Ground-state conditions on ⟨YY⟩ for the spin-1/2 XYZ model in a field on the pendant-spin martini lattice, J = (1, 1, 1, 1), η = 0.8, Δ = 0.2, h = 1.2

Spins 1/2 with Pauli matrices X, Y, Z sit on the infinite martini lattice with one extra site hanging from every site. Its 2D cell has eight sites (A1 to A3, B, C1 to C3, D), and B(0,−1) is B shifted by (0,−1) cells. Each cell's ten bonds form four symmetry classes:
class 1, J₁ = 1: A1–A2, A1–A3, A2–A3 (making triangles)
class 2, J₂ = 1: A1–B(0,−1), A2–B(−1,0), A3–B (making three-arm stars)
class 3, J₃ = 1: A1–C1, A2–C2, A3–C3 (to the pendant sites, making dimers)
class 4, J₄ = 1: B–D (to the pendant sites, making dimers)
H = Σ J (XᵢXⱼ + η YᵢYⱼ + Δ ZᵢZⱼ) − h Σ Zᵢ counts each bond once, with η = 0.8, Δ = 0.2 and h = 1.2. Bound y₄, the mean of ⟨YY⟩ over the class-4 bonds, from both sides, for every periodic state that has the least energy per site, e.

Bounds and ranges are rounded outwards (lower ends down, upper ends up). Widths and percentages come from the printed numbers.

Let x₁, x₂, x₃, x₄ be the means of ⟨XX⟩ over each class, y₁, y₂, y₃, y₄ those of ⟨YY⟩ over each class, z₁, z₂, z₃, z₄ those of ⟨ZZ⟩ over each class and m(A), m(B), m(C), m(D) those of ⟨Z⟩ over each letter's sites. Then e = 0.375 x₁ + 0.375 x₂ + 0.375 x₃ + 0.125 x₄ + 0.3 y₁ + 0.3 y₂ + 0.3 y₃ + 0.1 y₄ + 0.075 z₁ + 0.075 z₂ + 0.075 z₃ + 0.025 z₄ − 0.45 m(A) − 0.15 m(B) − 0.45 m(C) − 0.15 m(D). A ground state is stationary, ⟨[H, O]⟩ = 0 for any local O. It is also stable, ⟨P†[H, P]⟩ ≥ 0, as no local operator P can lower its energy (Bratteli–Kishimoto–Robinson). Both conditions are linear in the state, so they survive averaging over symmetries.

Call B site 0 and its neighbours A3, A1(0,1), A2(1,0), D sites 1 to 4. Then
  [H, X₀]/2i = −1.2 Y₀ + 0.2 Y₀Z₁ + 0.2 Y₀Z₂ + 0.2 Y₀Z₃ + 0.2 Y₀Z₄ − 0.8 Z₀Y₁ − 0.8 Z₀Y₂ − 0.8 Z₀Y₃ − 0.8 Z₀Y₄
  [H, Y₀]/2i = 1.2 X₀ − 0.2 X₀Z₁ − 0.2 X₀Z₂ − 0.2 X₀Z₃ − 0.2 X₀Z₄ + Z₀X₁ + Z₀X₂ + Z₀X₃ + Z₀X₄
For P = aX₀ + ibY₀, stability reads a²(1.2 m(B) − 0.6 z₂ − 0.2 z₄ − 2.4 y₂ − 0.8 y₄) + 2ab(−1.2 + 0.6 m(A) + 0.2 m(D)) + b²(1.2 m(B) − 0.6 z₂ − 0.2 z₄ − 3x₂ − x₄) ≥ 0 for all real a and b. In particular a = ±b gives 2.4 m(B) − 1.2 z₂ − 0.4 z₄ − 2.4 y₂ − 0.8 y₄ − 3x₂ − x₄ − 2.4 + 1.2 m(A) + 0.4 m(D) ≥ 0 and 2.4 m(B) − 1.2 z₂ − 0.4 z₄ − 2.4 y₂ − 0.8 y₄ − 3x₂ − x₄ + 2.4 − 1.2 m(A) − 0.4 m(D) ≥ 0.
Stationarity of Y₀X₁, with equivalent strings merged and A1 as site 5 and C3 as site 7, is
  m(B) − 0.8 m(A) + 1.2 x₂ − 1.2 y₂ − 0.4 ⟨X₀X₁Z₂⟩ − 0.2 ⟨X₀X₁Z₄⟩ + 0.4 ⟨Y₀Y₁Z₅⟩ + 0.2 ⟨Y₀Y₁Z₇⟩ − 1.6 ⟨Y₀Z₁Y₅⟩ − 0.8 ⟨Y₀Z₁Y₇⟩ + 2⟨Z₀X₁X₂⟩ + ⟨Z₀X₁X₄⟩ = 0.

Any state bounds e from above. These repeat a unit along the given cell vectors, perhaps with commuting or disjoint gates on top, so that interval arithmetic can evaluate them on the infinite lattice.
optimized unit | repeated by | e ≤
16 unentangled spins | (1,0) (1,−2) | −1.3740
16 spins with 20 commuting gates exp(−iθSᶻSᶻ), one a bond, in local axes | (1,0) (1,−2) | −1.4722
one 16-site cluster | (1,0) (1,−2) | −1.4731
one 16-site cluster joined by two 4-site gates | (1,0) (1,−2) | −1.4948

The matrix ⟨P†Q⟩ over any list of operators is positive semidefinite in every state. A ground state averaged over symmetries keeps its energy, so entries can be equated under translations and 6 point operations, and many vanish or coincide by spin symmetries and time reversal. Optimizing over the remaining entries, or moments, is a semidefinite program, whose dual certificate is verified in interval arithmetic. Lists are centred on A1, B, C1 and D, with 1 included, and reach is the sum of an operator's sites' distances from the centre, in bonds. This positivity uses X, Y, Z to reach 2 (36+42+15+15); H's own bond strings to reach 3 (36+39+12+12); other Pauli strings on bonds to reach 2 (30+24+6+6); products of spins two steps apart to reach 2 (108+135+27+27). Stability uses X, Y, Z to reach 1 (15+15+6+6); bond strings to reach 1 (36+36+9+9). The equations come from those short products O of two listed operators whose commutator needs no new moment. Each row minimizes and maximizes y₄, and also e where no trial energy is assumed.
row | constraints | moments | equations | y₄ | width, of the possible 2 | e | seconds for y₄
1 | positivity, and e at most the unentangled state's | 1463 | 0 | −0.988 to 0.724 | 86% | ≥ −1.5617 | 4
2 | positivity, and e at most the best trial state's | 1463 | 0 | −0.811 to 0.339 | 58% | ≥ −1.5617 | 3
3 | positivity and stationarity, with no trial state | 1463 | 68 | −1.000 to 1.000 | 100% | −1.5579 to 1.7225 | 3
4 | row 3, and stability for P on one site | 1463 | 68 | −0.981 to 0.139 | 56% | −1.5579 to −0.9500 | 4
5 | row 3, and stability for sums of one-site operators | 1463 | 68 | −0.977 to 0.093 | 54% | −1.5579 to −0.9850 | 4
6 | row 5, with bond strings in those sums | 1463 | 68 | −0.947 to 0.058 | 50% | −1.5578 to −1.1267 | 5
7 | row 6 without stationarity | 1463 | 0 | −0.971 to 0.083 | 53% | −1.5606 to −1.1020 | 4
8 | row 6, and e at most the best trial state's | 1463 | 68 | −0.613 to −0.101 | 26% | ≥ −1.5578 | 4
9 | row 8 with longer lists | 3561 | 198 | −0.553 to −0.136 | 21% | ≥ −1.5443 | 46

A row inherits any bound of a row whose constraints it includes, where that is tighter than its own solve gave. Row 9 takes X, Y, Z to reach 3 (72+78+36+42); three-spin products to reach 2 (162+162+0+0) for positivity and X, Y, Z to reach 2 (36+42+15+15) for stability. The trial energy alone (row 2) leaves a window of 1.15, stability and stationarity alone (row 6) leave 1.005, and together (row 8) they leave 0.512. With no wavefunction at all, the conditions prove e ≤ −1.1267, which is weaker than even the unentangled state.

The rows' certificates aren't printed. Row 9 gives the best lower bound on e, and a trial state the best upper one. So −1.5443 ≤ e ≤ −1.4948, which is 0.1208 to 0.1703 below the unentangled state's −1.3740. Diagonalizing 16 sites with periods (1,0) (1,−2) gives an uncertified −1.5005.
The result is −0.553 ≤ y₄ ≤ −0.136, from row 9. The unentangled state has 0.000, which is ruled out, and the best trial state has −0.238. Row 8 also bounds other symmetry-averaged means:
mean | proved range
x₁ | −0.324 to −0.119
x₂ | −0.836 to −0.320
x₃ | −0.769 to −0.271
XX on A1–D(0,−1) (2 steps apart) | 0.120 to 0.602
XX on A1–C2 (2 steps apart) | −0.003 to 0.265
XX on A1–C3(0,−1) (3 steps apart) | −0.634 to 0.137

At other fields, row 6 needs no trial state to give:
h | y₄ | e | width of e's range, relative to its lower end
0.45 | −0.982 to −0.159 | −1.3251 to −1.0087 | 24%
0.7 | −0.982 to −0.065 | −1.3779 to −1.0225 | 26%
0.95 | −0.979 to 0.021 | −1.4568 to −1.0504 | 28%
1.45 | −0.797 to 0.058 | −1.6815 to −1.2880 | 23%
1.7 | −0.613 to 0.050 | −1.8246 to −1.4949 | 18%
2.2 | −0.416 to 0.047 | −2.1525 to −1.9601 | 8.9%